Frustrating spins 1/2 on a heptagonal bipyramid

All 9 sites have spin s = 1/2. H = Σ J Sᵢ·Sⱼ over 21 bonds:
J = 3 on 1–8, 1–9, 2–8, 2–9, 4–8, 4–9, 5–8, 5–9, 6–8, 6–9, 7–8, 7–9
J = 2 on 2–3, 3–4
J = x on 1–2, 1–7, 3–8, 3–9, 4–5, 5–6, 6–7
As x rises from 0, bound the first point x* at which the ground state's total spin changes.

Bounds are rounded outwards (lower ones down, upper ones up), and the intercepts and slopes of the states' lines are rounded up. Percentages come from the printed bounds.

Write H = A + xB. For x ≤ 0, Lieb–Mattis applies to the sublattices {1,2,4,5,6,7} and {3,8,9}, of spins 6×1/2 = 3 and 3×1/2 = 3/2, so S = 3/2. Let E be the lowest energy with S = 3/2, and F that of the other 4 sectors. Certified diagonalization (<0.1 s) gives, at x = 0:
S | multiplets | energy ≥ | slope ⟨B⟩ ≤
1/2 | 42 | −10.714 | −0.125
3/2 | 48 | −13.632 | 1.656
5/2 | 27 | −11.162 | 1.034
7/2 | 8 | −2.113 | 1.436
9/2 | 1 | 9.999 | 1.751

Split B into solvable pieces, with S(…) summing spins:
  S₁·S(2,7) ≥ −(1/2)×(1 + 1) = −1; likewise S₅·S(4,6)
  S₃·S(8,9) ≥ −(1/2)×(1 + 1) = −1
  S₆·S₇ ≥ −(1/2)×(1/2 + 1) = −0.75
So B ≥ −2×1 − 1 − 0.75 = −3.75. By Weyl, F ≥ −11.162 − 3.75x while E's state at x = 0 gives E ≤ −13.631 + 1.656x, so x* ≥ 2.469/5.406 ≥ 0.456.

E and F are concave, so they lie above their chords and below their states' lines ⟨A⟩ + x⟨B⟩. The spin holds while one of E's lines is under F's chords, and has changed once one of F's lines is under E's chords. A coarse scan first finds the spin changed at x = 2, so start there.
x = 2: E ≥ −10.708 with line −12.5 + 0.897x, and F ≥ −11.231 (S = 1/2) with line −10.216 − 0.506x.
  −13.631 + 1.656x minus F's chord is −2.469 at 0 and 0.912 at 2, so x* ≥ 2×2.469/3.381 ≥ 1.46.
  −10.216 − 0.506x minus E's chord is 3.416 at 0 and −0.52 at 2, so x* ≤ 2×3.416/3.936 ≤ 1.74.
x = 1.6: E ≥ −11.16 with line −13.247 + 1.306x, and F ≥ −11.062 (S = 1/2) with line −10.499 − 0.351x.
  [0, 1.6] is safe: at worst, at 1.6, −11.157 < −11.062.
  −13.247 + 1.306x minus F's chord is −0.0954 at 1.6 and 0.596 at 2, so x* ≥ 1.6 + 0.4×0.0954/0.6914 ≥ 1.655.
  −10.499 − 0.351x minus E's chord is 0.0994 at 1.6 and −0.493 at 2, so x* ≤ 1.6 + 0.4×0.0994/0.5924 ≤ 1.668.
x = 1.67: E ≥ −11.0694 with line −13.1668 + 1.2561x, and F ≥ −11.0873 (S = 1/2) with line −10.4646 − 0.3728x.
  −13.1668 + 1.2561x minus F's chord is −0.09504 at 1.6 and 0.018187 at 1.67, so x* ≥ 1.6 + 0.07×0.09504/0.113227 ≥ 1.6587.
  −10.4646 − 0.3728x minus E's chord is 0.09892 at 1.6 and −0.017776 at 1.67, so x* ≤ 1.6 + 0.07×0.09892/0.116696 ≤ 1.6594.

So 1.6587 ≤ x* ≤ 1.6594. The width is 0.042% of the lower end, and Weyl's bound reached 27% of that end. To first order in x, S = 1/2 would cross at (−10.714 + 13.632)/(1.656 + 0.125) ≈ 1.64. Classical spins start to cant near 1.34. Further diagonalization finds a ground state with S = 1/2 at x = 1.67, 2, 3, 4, 6, 10 and 20.